A Delsarte–Yudin test of an eigenspace embedding of the U3(3) graph as a ground state of 1/r³ on S²⁰

N = 36 classical particles lie on the unit sphere in ℝ²¹, and r is the chord between two. The energy E sums 1/r³ over all 630 pairs, and E₀ is its minimum. The candidate is the vertices of the U3(3) graph, which is distance-regular with intersection array {14, 9; 1, 6}, projected on the eigenspace 2 of its adjacency matrix and normalized.

Bounds are rounded outwards (lower ones down, upper ones up). Unlike other decimals, differences from a bound (also as percentages) use its printed value.

A vertex has 14, 21 others at graph distances 1, 2. The eigenvalue equation for the inner products t_i at distance i reads 14t₁ = 2, 1 + 4t₁ + 9t₂ = 2t₁, so they are 1/7, −1/7. Their squares sum to 12/7 over all vertices, which confirms the dimension 36/(12/7) = 21.

With t = x·y = 1 − r²/2, a pair has f(t) = 1/(2 − 2t)^(3/2). The zonal polynomials of S²⁰ are P₁ = t, P₂ = (21t² − 1)/20, P₃ = (23t³ − 3t)/20, … Decimals are calculated from unrounded values, and then rounded.
t | partners n | f | P₂ | P₃
−1/7 | 21 | 0.28938 | −1/35 | 31/1715
1/7 | 14 | 0.44553 | −1/35 | −31/1715
So E/N = ½ Σ n f = 6.1572. The candidate's structure factors S_k = 1 + Σ n P_k are S₁ = 0, S₂ = 0, S₃ = 276/245, so it's a 2-design. Any configuration's S_k are sums of squares, and for h = Σ c_k P_k,
2E/N = 36c₀ − h(1) + Σ n (f − h) + Σ_(k≥1) c_k S_k.
A bound needs h ≤ f and c₁, c₂, … ≥ 0.

Interpolating f at its own −1/7, −1/7, 1/7, 1/7 gives Newton coefficients 0.28938, 0.37981, 0.58349, 0.81389, and h = 0.38649 + 0.63607 P₁ + 0.66644 P₂ + 0.70773 P₃. It proves E₀/N ≥ 5.758, and misses the candidate by (c₃S₃)/2 ≈ 0.399.

In an ideal 2-design, the 35 partners would have Σt = −1, Σt² = 5/7. Radau quadrature puts them at −1 and the root of 119t + 1, that is at −1, −0.0084, with weights 0.71, 34.29. Let h touch f nearby. The divided differences of f at −1, 0, 0 are
order 0: 0.125, 0.35355, 0.35355
order 1: 0.22855, 0.53033
order 2: 0.30178
Newton's products expand as
t + 1 = 1 + P₁
(t + 1)t = 1/21 + P₁ + (20/21) P₂
So h = 0.36792 + 0.53033 P₁ + 0.28741 P₂. The slack f − h = (t + 1)t² f⁽³⁾(ξ)/6 is nonnegative, like every derivative of f. Hence E₀/N ≥ (36c₀ − h(1))/2 ≈ (36 × 0.36792 − 1.1857)/2, and
6.029 ≤ E₀/N ≤ 6.158.

These bounds differ by 0.129, which is 18% of the 0.710 saved over random positions. Of the slack, 44.7% comes from t = −1/7 and 55.3% from t = 1/7. The candidate is not a ground state: numerical descent reaches a verified E/N ≤ 6.049, which is below the candidate's E/N by 0.108, or 84% of the gap. So 6.029 ≤ E₀/N ≤ 6.049.

Lower degrees give 5.93 (degree 1, contacts at −0.029).